Charge transfer with seven strictly correlated electrons on 8 sites of a triangular lattice

A finite lattice model has seven electrons, at most two per site. Along two unit vectors at 60°, the sites are A (3,0), B (1,1), C (2,1), D (3,1), E (0,2), F (1,2), G (2,2), H (0,3):

      A
   B C D
  E F G
   H

The screened pair energy 120 exp(−r/5)/r is rounded to w = 98, 49, 40, 27, 22 at squared distances r² = 1, 3, 4, 7, 9. A pair on one site has w = 290. For 0 ≤ x ≤ 1 the mean occupations are ρ = A 1, B 0.4 + x, C 1, D 2 − x, E 0.5, F 0.6, G 1.1 − x, H 0.4 + x. A plan is a mixture of configurations (lists of occupied sites) with these means, and V(x) is the least mean repulsion of any plan.

The pair energies are
    A   B   C   D   E   F   G   H
A 290  49  98  98  27  40  49  22
B     290  98  40  98  98  49  49
C         290  98  49  98  98  40
D             290  27  49  98  27
E                 290  98  40  98
F                     290  98  98
G                         290  49
H                             290

Lower bounds. For a potential u on the sites, let c be the least of repulsion minus summed u over the 1016 configurations. Averaging over a plan gives V(x) ≥ c + Σ u_i ρ_i(x), a line of slope u_B + u_H − u_D − u_G. Each u below is optimal at the stated x, and a configuration that attains c is in brackets.
1. At x = 0, u = (191, 111, 365, 477, 5, 218, 459, 0) has c = 1831 − 2298 = −467 (ABCDDFG) and Σuρ = 2192.6 − 825x, so V ≥ 1725.6 − 825x.
2. At x = 1, u = (21, 227, 191, 205, 0, 133, 35, 129) has c = 1626 − 1133 = 493 (ABBCDFH) and Σuρ = 882.7 + 116x, so V ≥ 1375.7 + 116x.
3. Lines 1 and 2 cross at x ≈ 0.37, where u = (102, 84, 267, 339, 27, 169, 178, 0) has c = 1604 − 1300 = 304 (ABCDDFH) and Σuρ = 1391.3 − 433x, so V ≥ 1695.3 − 433x.
4. Lines 1 and 3 cross at x ≈ 0.08, where u = (142, 111, 316, 388, 5, 218, 370, 0) has c = 1831 − 1933 = −102 (ABCDDFG) and Σuρ = 1818.7 − 647x, so V ≥ 1716.7 − 647x.
5. Lines 2 and 3 cross at x ≈ 0.58, where u = (62, 102, 209, 259, 54, 196, 98, 0) has c = 1604 − 1087 = 517 (ABCDDFH) and Σuρ = 1082.2 − 255x, so V ≥ 1599.2 − 255x.
6. Lines 3 and 5 cross at x ≈ 0.54, where u = (93, 102, 267, 330, 54, 196, 169, 0) has c = 1604 − 1318 = 286 (ABCDDFH) and Σuρ = 1391.3 − 397x, so V ≥ 1677.3 − 397x.
7. Lines 2 and 5 cross at x ≈ 0.60, where u = (17, 227, 191, 205, 0, 142, 44, 129) has c = 1626 − 1138 = 488 (ABBCDFH) and Σuρ = 894 + 107x, so V ≥ 1382 + 107x.

Upper bounds. At both ends, and wherever the highest line changes, a plan attains it:
x = 0: 0.4 ACDDEFG + 0.3 ABCDDGH + 0.1 ABCDDFG + 0.1 ACDDEGG + 0.1 ACDDFGH costs 0.4·1725 + 0.3·1613 + 0.1·1831 + 0.1·1966 + 0.1·1720 = 1725.6.
Lines 1 and 4, x = 8.9/178 = 0.05: 0.5 ACDDEFG + 0.35 ABCDDGH + 0.05 ABCDDFG + 0.05 ABCDGGH + 0.05 ACDDFGH costs 0.5·1725 + 0.35·1613 + 0.05·1831 + 0.05·1595 + 0.05·1720 = 1684.35.
Lines 4 and 3, x = 21.4/214 = 0.1: 0.5 ACDDEFG + 0.4 ABCDDGH + 0.1 ABCDFGH costs 0.5·1725 + 0.4·1613 + 0.1·1443 = 1652.
Lines 3 and 6, x = 18/36 = 0.5: 0.4 ABCDDFH + 0.4 ABCDEGH + 0.1 ABCDFGH + 0.1 ACDDEFG costs 0.4·1604 + 0.4·1301 + 0.1·1443 + 0.1·1725 = 1478.8.
Lines 6 and 5, x = 78.1/142 = 0.55: 0.4 ABCDDFH + 0.4 ABCDEGH + 0.1 ABCDFGH + 0.05 ABCDEFG + 0.05 ACDDEFH costs 0.4·1604 + 0.4·1301 + 0.1·1443 + 0.05·1497 + 0.05·1556 = 1458.95.
Lines 5 and 7, x = 217.2/362 = 0.6: 0.4 ABCDDFH + 0.4 ABCDEGH + 0.1 ABCDEFH + 0.1 ABCDFGH costs 0.4·1604 + 0.4·1301 + 0.1·1399 + 0.1·1443 = 1446.2.
Lines 7 and 2, x = 6.3/9 = 0.7: 0.4 ABCDEGH + 0.3 ABCDDFH + 0.1 ABBCDFH + 0.1 ABCDEFH + 0.1 ABCDFHH costs 0.4·1301 + 0.3·1604 + 0.1·1626 + 0.1·1399 + 0.1·1528 = 1456.9.
x = 1: 0.4 ABCDEFH + 0.3 ABBCDHH + 0.1 ABBCDFH + 0.1 ABCDEGH + 0.1 ABCDFHH costs 0.4·1399 + 0.3·1622 + 0.1·1626 + 0.1·1301 + 0.1·1528 = 1491.7.
Mixing neighbouring plans attains it in between, so V is exact throughout. Its greatest sag below its end-to-end chord is 139.06, and relative to that the largest gap was 83% with 2 lines, 5.4% with 3 or 4, 1.0% with 5 and 0.63% with 6.

At a kink two potentials are optimal, so their difference stops a combination of counts n from fluctuating:
x | slope | in every optimal plan
0.05 | −825 → −647 | 89n(DG) + 49n(AC) = 365
0.1 | −647 → −433 | 71n(E) + 49n(H) + 22n(B) + 9n(A) − 143n(G) = −63, and also n(G) = 1
0.5 | −433 → −397 | 4n(EF) + 3n(B) + n(CH) = 9, and also n(BEF) = 2
0.55 | −397 → −255 | 71n(DG) + 58n(C) + 31n(A) = 231, and also n(DG) = 2
0.6 | −255 → 107 | 183n(H) + 179n(B) + 36n(C) + 9n(A) = 407, and also n(B) = 1
0.7 | 107 → 116 | 4n(A) − 9n(FG) = −5
For any bias b between −255 and 107, V(x) − bx is least at x = 0.6.